A lower bound on the ³P° energy of Hf⁶⁶⁺, starting from three moments of the distance between electrons

In Hf⁶⁶⁺, N = 6 electrons move around a fixed nucleus of charge Z = 72. In atomic units their nonrelativistic Hamiltonian is H = Σ h_i + Σ 1/r_ij, with h = −½∇² − Z/r and the second sum over the 15 pairs. We bound E, the lowest energy with total spin S = 1, orbital angular momentum L = 1 and odd parity, in the continuum and not just in a basis set. H conserves those and the z components of S and L, so we fix them all. States and levels of H always mean those of this sector. Working is shown rounded, but the final bounds have been verified in interval arithmetic from the exact integrals. Bounds on E are rounded outwards, and the windows between them come from the printed numbers. Some other working uses unrounded values, so its last digits may not match, and a number printed as zero may only be small.

Shells and pairs
The levels of h are −Z²/2n², which is −2592 for the K shell (1s) and −648 for the L shell (2s and 2p). Call everything orthogonal to them external, or X. There h ≥ −Z²/18 = −288.0. The lowest occupation of the shells is K²L⁴, with a one-electron energy of −(3/2)Z² = −7776. Its only ³P° term comes from the configuration 1s² 2s 2p³.

The mean of any function of r₁₂ in a pair state is a combination of the direct and exchange radial integrals F^k and G^k of its k-th Legendre component. For Z = 1 these are:
integral | r₁₂ | 1/r₁₂ | 1/r₁₂²
F⁰(1s,1s) | 35/16 | 5/8 | 2/3
F⁰(1s,2s) | 1007/162 | 17/81 | 0.09007
G⁰(1s,2s) | −896/19683 | 16/729 | 512/10935
F⁰(1s,2p) | 2549/486 | 59/243 | 0.08833
G¹(1s,2p) | −896/2187 | 112/2187 | 256/3645
F⁰(2s,2s) | 2167/256 | 77/512 | 4/105
F⁰(2s,2p) | 2001/256 | 83/512 | 17/420
G¹(2s,2p) | −837/256 | 45/512 | 3/56
F⁰(2p,2p) | 1815/256 | 93/512 | 11/210
F²(2p,2p) | −165/256 | 45/512 | 2/21

They scale as 1/Z, Z and Z². Here are the pair states at Z = 72, with the mean number of pairs that the ³P° term has in each.
pair | number | integrals | ⟨r₁₂⟩ | ⟨1/r₁₂⟩ | ⟨1/r₁₂²⟩
1s² ¹S | 1 | F⁰ | 0.03038 | 45.00 | 3456
1s2s ¹S | 1/2 | F⁰ + G⁰ | 0.08570 | 16.69 | 709.6
1s2s ³S | 3/2 | F⁰ − G⁰ | 0.08697 | 13.53 | 224.2
1s2p ¹P° | 3/2 | F⁰ + (1/3)G¹ | 0.07095 | 18.71 | 579.3
1s2p ³P° | 9/2 | F⁰ − (1/3)G¹ | 0.07474 | 16.25 | 336.5
2s² ¹S | 0 | F⁰ | 0.1176 | 10.83 | 197.5
2s2p ¹P° | 1/2 | F⁰ + (1/3)G¹ | 0.09342 | 13.78 | 302.4
2s2p ³P° | 5/2 | F⁰ − (1/3)G¹ | 0.1237 | 9.562 | 117.3
2p² ¹S | 2/3 | F⁰ + (2/5)F² | 0.09489 | 15.61 | 469.0
2p² ³P | 3/2 | F⁰ − (1/5)F² | 0.1003 | 11.81 | 172.8
2p² ¹D | 5/6 | F⁰ + (1/25)F² | 0.09811 | 13.33 | 291.3
The pairs 2s² ¹S and 2p² ¹S have the same symmetry. The element between them, −G¹(2s,2p)/√3, is 0.02622 for r₁₂ and −3.654 for 1/r₁₂.

The upper bound
Summed over the pairs, the repulsion is 45.00 + (1/2)·16.69 + (3/2)·13.53 + (3/2)·18.71 + (9/2)·16.25 + (1/2)·13.78 + (5/2)·9.562 + (2/3)·15.61 + (3/2)·11.81 + (5/6)·13.33 = 244.9, so the hydrogenic state has the energy −7531.1. With Z − q in place of Z in its orbitals, it has −(3/2)(Z² − q²) + 3.401(Z − q). That is least at q = 1.13, and gives E ≤ −7533.0. Hydrogenic orbitals with the separate charges 71.6 for 1s, 70.4 for 2s and 69.4 for 2p, made orthogonal in order of n, give E ≤ −7534.4.

A first lower bound
Bazley's inequality says that 1/r₁₂ ≥ Π(Π r₁₂ Π)⁻¹Π for any projector Π on pair states. For each pair we may choose Π according to where the other electrons are, since that commutes with everything that acts on the pair. Take Π to project on the KK, KL or LL pair states, whichever makes the number of K electrons 2. The resulting Hamiltonian conserves the occupation of the shells. With two K electrons, each pair within the K and L shells keeps a repulsion of 1/⟨r₁₂⟩. The exception is 2s² ¹S with 2p² ¹S, whose 2 × 2 matrix has to be inverted. That gives them 9.064 and 11.23, with −2.504 between them. All other pairs keep nothing.

In K²L⁴ the repulsion kept is 32.91 + (1/2)·11.67 + (3/2)·11.50 + (3/2)·14.09 + (9/2)·13.38 + (1/2)·10.70 + (5/2)·8.084 + (2/3)·11.23 + (3/2)·9.974 + (5/6)·10.19 = 193.9, which gives an energy of −7582.1. In K²L³X, the K and L electrons must have spin 1/2 or 3/2. Of such terms, 1s² 2s² 2p with 1s² 2p³ ²P° keeps the least repulsion, 32.91 + 11.67 + 3·11.50 + (1/2)·14.09 + (3/2)·13.38 + 9.064 + (1/2)·10.70 + (3/2)·8.084 = 132.7 in 1s² 2s² 2p, likewise 145.2 in 1s² 2p³, and −2.0 between them. The lower eigenvalue of that matrix is 132.4. In the same way, each other occupation that occurs in the sector has a floor under its energy.
occupation | one-electron energy ≥ | lowest term | repulsion kept | floor
K²L³X | −7416.0 | 1s² 2s² 2p with 1s² 2p³ ²P° | 132.4 | −7283.6
K²L²X² | −7056.0 | 1s² 2s² with 1s² 2p² ¹S | 87.6 | −6968.4
KL⁵ | −5832.0 | – | 0 | −5832.0
KL⁴X | −5472.0 | – | 0 | −5472.0
KL³X² | −5112.0 | – | 0 | −5112.0
L⁶ | −3888.0 | – | 0 | −3888.0
L⁵X | −3528.0 | – | 0 | −3528.0
L⁴X² | −3168.0 | – | 0 | −3168.0
Of the remaining occupations that symmetry doesn't rule out, K²LX³ has the lowest floor, −6640.0.
Every floor is higher, so E ≥ −7582.2.

Spending the spare energy
The other occupations have energy to spare, and we can trade it for more repulsion in the lowest one. Write V = 1/r₁₂, W = Π(Π r₁₂ Π)⁻¹Π and Q = 1 − Π. Bazley's inequality loses Δ = ΠVΠ − W. For any operator Y, expanding (1 − r₁₂Y)†V(1 − r₁₂Y) ≥ 0 gives V ≥ Y + Y† − Y†r₁₂Y. With Y = (1 − τ)W + τVΠ, that is V ≥ ΠVΠ − (1 − τ)²Δ + τ(QVΠ + ΠVQ). The last term takes the pair out of Π, and we remove it by completing a square with any κ > 0:
V ≥ ΠVΠ − (1 − τ)²Δ − τ²σ²/κ − κQ, where σ² = ΠV²Π − (ΠVΠ)².
The best τ is Δκ/(Δκ + σ²), which recovers τΔ. In return, a pair that is outside Π now attracts with strength κ. We use this only where the other electrons' shells are those of K²L⁴ less a pair in Π, with its own κ and τ for KK, KL and LL pairs, and keep Bazley's inequality elsewhere.

For example, 1s2p ³P° has Δ = 16.25 − 1/0.07474 = 2.87 and σ² = 336.5 − 16.25² = 72.4. For small κ a class of pairs recovers about κΔ²/σ². Q can be divided as well. Let a pair with both electrons external pay κ′ in place of κ. If σ′² is the share of σ² that comes from such states, then σ²/κ becomes (σ² − σ′²)/κ + σ′²/κ′. Finding σ′² takes further exact integrals, beyond the three moments. Summed over the pairs:
pairs | Δ | σ² | σ′² | Δ²/σ²
KK | 12.1 | 1431 | 993 | 0.10
KL | 25.4 | 947 | 351 | 0.68
LL | 13.5 | 407 | 251 | 0.45

Each other occupation pays for every pair whose removal leaves the same shells as removing a pair from K²L⁴. Its spare energy, the height of its floor above −7582.1, has to cover both that payment and the gain in the bound.
occupation | spare energy | payment
K²L³X | 298.6 | 2κ_KL + 3κ_LL
K²L²X² | 613.7 | κ′_LL
KL⁵ | 1750 | 5κ_KK + 10κ_KL
KL⁴X | 2110 | κ_KK + 4κ_KL
KL³X² | 2470 | κ′_KL
L⁶ | 3694 | 15κ_KK
L⁵X | 4054 | 5κ_KK
L⁴X² | 4414 | κ′_KK

The occupation with the least to spare for each payment is K²L³X. A unit of its spare energy buys at first 0.68/2 = 0.34 from KL pairs or 0.45/3 = 0.15 from LL pairs, if κ′ = κ. It pays nothing for KK pairs, so only the other occupations limit κ_KK. We optimize the prices in several forms, to two digits, and note which occupation has the least left over.
form | κ_KK | κ_KL | κ_LL | κ′_KK | κ′_KL | κ′_LL | least left over | gain
all equal | 54 | 54 | 54 | 54 | 54 | 54 | K²L³X | 27.5
only KK pairs | 240 | 0 | 0 | 240 | 0 | 0 | L⁶ | 8.1
only KK and KL pairs | 140 | 100 | 0 | 140 | 100 | 0 | KL⁵ | 25.1
only KK and LL pairs | 240 | 0 | 93 | 240 | 0 | 93 | K²L³X | 18.3
κ′ = κ in each class | 200 | 71 | 41 | 200 | 71 | 41 | K²L³X | 32.1
all free | 190 | 75 | 36 | 4300 | 2400 | 570 | K²L³X | 39.3

The proof
KK pairs: σ²/κ is 438/190 + 993/4300 = 2.54, so take τ = 0.83 ≈ 12.1/(12.1 + 2.54). The loss is 0.17²·12.1 + 0.83²·2.54 = 2.10.
KL pairs: σ²/κ is 596/75 + 351/2400 = 8.09, so take τ = 0.76 ≈ 25.4/(25.4 + 8.09). The loss is 0.24²·25.4 + 0.76²·8.09 = 6.14.
LL pairs: σ²/κ is 156/36 + 251/570 = 4.77, so take τ = 0.74 ≈ 13.5/(13.5 + 4.77). The loss is 0.26²·13.5 + 0.74²·4.77 = 3.53.
So K²L⁴ keeps a repulsion of 244.9 − 11.8 = 233.1, for an energy of −7542.9. After paying, the lowest other floors are −7283.6 − 2·75 − 3·36 = −7541.6 for K²L³X, −6968.4 − 570 = −7538.4 for K²L²X² and −5832.0 − 5·190 − 10·75 = −7532.0 for KL⁵.

Result
−7542.9 ≤ E ≤ −7534.4. The window of 8.5 is 3.5% of the hydrogenic state's repulsion, where Bazley's inequality alone left 47.8. For comparison, we try the hydrogenic states of eight other terms, each at its best q. Only 1s² 2s² 2p² with 1s² 2p⁴ ³P comes out below our window. It has a repulsion of 3.259Z, so with q = 1.09 its energy is at most −7543.1. That proves that the lowest ³P° state lies at least 0.2 above the lowest ³P state.